Handy–Bessis bounds for the potential −4/r + 5r⁴ inside a hard wall at r = 4 (two dimensions, ℓ = 1)

A particle in two dimensions has H = p² + V(r) inside a hard wall at r = 4, with V = −4/r + 5r⁴ and ħ = 2m = 1. Its angular momentum is ℓ = 1. Bound the lowest level of this sector, E₀.

Bounds, including derived ones, are rounded outwards (lower ones down, upper ones up). Widths and widening factors come from the printed numbers.

The reduced radial function u obeys −u″ + Uu = Eu, with U = 0.75r⁻² − 4r⁻¹ + 5r⁴, and vanishes at the origin like r^(3/2). The lowest state has no node, so μₜ = ∫rᵗ Gu dr, with G = r^(3/2), are the moments of a positive measure. For a test function Gh, (H − E)Gh = GR with
  R = −h″ − 3r⁻¹h′ + (5r⁴ − 4r⁻¹ − E)h.
At E = E₀, ∫GRu dr = −σh(4), where σ = r^(3/2) |u′| at r = 4. Taking h = rᵗ gives
  5μₜ₊₄ − Eμₜ − 4μₜ₋₁ − t(t + 2)μₜ₋₂ + σ·4ᵗ = 0
With μ₀ = 1, in terms of E, μ₁, μ₋₁, μ₂, μ₃ and μ₄,
  σ = E + 4μ₋₁ − 5μ₄
  μ₅ = 0.8 − 0.8E + 0.2Eμ₁ − 2.6μ₋₁ + 4μ₄
  μ₆ = 1.6 − 3.2E + 0.8μ₁ − 12.8μ₋₁ + 0.2Eμ₂ + 16μ₄
  μ₇ = −12.8E + 3μ₁ − 51.2μ₋₁ + 0.8μ₂ + 0.2Eμ₃ + 64μ₄

Their Hankel matrix must be positive, also when weighted by 4r⁻¹ − 1. For instance,
  μ₃μ₅ − μ₄² = 0.8μ₃ − 0.8Eμ₃ + 0.2Eμ₁μ₃ + 4μ₃μ₄ − 2.6μ₃μ₋₁ − μ₄² ≥ 0
Where that fails, some h has R > 0 and is not negative at a wall, which the integral above forbids at E₀. At E = 1,
  h = r² − 2.7r + 2.02
  h′ = 2r − 2.7
  h″ = 2
  R = 5r⁶ − 13.5r⁵ + 10.1r⁴ − r² − 1.3r + 0.78 + 0.02r⁻¹
R is positive for 0 < r < 4, with minimum 0.056 at r ≈ 1.14. As h > 0 too, the local energy E + R/h exceeds E, and E₀ > 1 (Barta).
At E = 2.6,
  h = r⁶ − 5.3r⁵ + 9r⁴ − 5.7r³ + 10r² − 25.42r + 18.38
  h′ = 6r⁵ − 26.5r⁴ + 36r³ − 17.1r² + 20r − 25.42
  h″ = 30r⁴ − 106r³ + 108r² − 34.2r + 20
  R = 5r¹⁰ − 26.5r⁹ + 45r⁸ − 28.5r⁷ + 47.4r⁶ − 117.32r⁵ + 41.7r⁴ + 164.32r³ − 219.2r² + 111.592r − 26.108 + 2.74r⁻¹
R is positive for 0 < r < 4, with minimum 0.044 at r ≈ 0.761. Also h > 0, so E₀ > 2.6.
At E = 3.2,
  h = r⁴ − 3r³ − 0.5r² + 8.8r − 6.98
  h′ = 4r³ − 9r² − r + 8.8
  h″ = 12r² − 18r − 1
  R = 5r⁸ − 15r⁷ − 2.5r⁶ + 44r⁵ − 38.1r⁴ + 5.6r³ − 10.4r² + 18.84r − 8.864 + 1.52r⁻¹
R is positive for 0 < r < 4, with minimum 0.065 at r ≈ 0.933. Here h(4) = 84.22, and h changes sign at r ≈ 1.44. Kept only where h < 0, so that hR < 0, the test function is a trial state of energy below E, so E₀ < 3.2.
At E = 3,
  h = −r⁶ + 50r⁴ − 140r³ + 334r − 270.6
  h′ = −6r⁵ + 200r³ − 420r² + 334
  h″ = −30r⁴ + 600r² − 840r
  R = −5r¹⁰ + 250r⁸ − 700r⁷ + 3r⁶ + 1674r⁵ − 1455r⁴ + 220r³ − 640r² + 1098r − 524.2 + 80.4r⁻¹
R is positive for 0 < r < 4, with minimum 0.93 at r ≈ 0.966. Here h(4) = 809.4, and h changes sign at r ≈ 1.52, so E₀ < 3.
The table has the best bounds found as more moments are used, each with an exactly checked h. Diagonalization guides the search for E. The interval's width is relative to the first excitation energy in this sector, E₁ − E₀ ≈ 14.5.

moments up to | matrix size | E₀ | width | seconds
r⁴ | 3 | none | — | 0.02
r⁶ | 4 | [1.4, 165.6] | 11 | 0.08
r⁸ | 5 | [1.9, 3.03] | 0.078 | 0.05
r¹⁰ | 6 | [2.64, 2.91] | 0.019 | 0.05
r¹² | 7 | [2.657, 2.714] | 0.0039 | 0.05
r¹⁴ | 8 | [2.6959, 2.708] | 8.3×10⁻⁴ | 0.07
r¹⁶ | 9 | [2.6977, 2.6998] | 1.4×10⁻⁴ | 0.08
r²⁰ | 11 | [2.699095, 2.699164] | 4.8×10⁻⁶ | 0.1
r²⁴ | 13 | [2.6991368, 2.6991389] | 1.4×10⁻⁷ | 0.2

With moments up to r⁸: without the matrix weighted by 4r⁻¹ − 1, only E₀ ≥ 1.4 is found. Leaving out the sign of σ widens the interval to [1.9, 22.7], by a factor of 18.

E₀ is concave in the coefficient of r⁻¹ in V, with slope ⟨r⁻¹⟩. The same method gives E₀ ≥ 1.980947 at −4.4 and E₀ ≥ 3.40361 at −3.6. The chords to E₀ ≤ 2.6991389 at −4 put ⟨r⁻¹⟩ in [1.761, 1.796], and diagonalization gives 1.778.

Let E* be the lowest level for ℓ = 2. With test functions r^(5/2) h, and now μₜ = ∫rᵗ r^(5/2) u dr and σ = r^(5/2) |u′| at r = 4,
  R = −h″ − 5r⁻¹h′ + (5r⁴ − 4r⁻¹ − E)h
  5μₜ₊₄ − Eμₜ − 4μₜ₋₁ − t(t + 4)μₜ₋₂ + σ·4ᵗ = 0
  σ = E + 4μ₋₁ − 5μ₄
  μ₅ = 0.8 − 0.8E + 0.2Eμ₁ − 2.2μ₋₁ + 4μ₄
  μ₆ = 2.4 − 3.2E + 0.8μ₁ − 12.8μ₋₁ + 0.2Eμ₂ + 16μ₄
At E = 9.9,
  h = r⁶ + 20r⁵ − 160r⁴ + 380r³ − 253r² − 215r + 259.1
  h′ = 6r⁵ + 100r⁴ − 640r³ + 1140r² − 506r − 215
  h″ = 30r⁴ + 400r³ − 1920r² + 2280r − 506
  R = 5r¹⁰ + 100r⁹ − 800r⁸ + 1900r⁷ − 1274.9r⁶ − 1277r⁵ + 2739.5r⁴ − 4022r³ + 6104.7r² − 4839.5r + 1330.91 + 38.6r⁻¹
R is positive for 0 < r < 4, with minimum 0.89 at r ≈ 1.47. Also h > 0, so E* > 9.9.
At E = 10.7,
  h = r⁶ − 11r⁵ + 47r⁴ − 96r³ + 88.8r² − 18.5r − 14.04
  h′ = 6r⁵ − 55r⁴ + 188r³ − 288r² + 177.6r − 18.5
  h″ = 30r⁴ − 220r³ + 564r² − 576r + 177.6
  R = 5r¹⁰ − 55r⁹ + 235r⁸ − 480r⁷ + 433.3r⁶ + 21.2r⁵ − 589.1r⁴ + 1334.2r³ − 2070.16r² + 1858.75r − 841.372 + 148.66r⁻¹
R is positive for 0 < r < 4, with minimum 0.062 at r ≈ 0.613. Here h(4) = 52.76, and h changes sign at r ≈ 1.71, so E* < 10.7.
Moments up to r²⁴ put E* in [10.3337559, 10.3337583], and E* − E₀ in [7.6346170, 7.6346215].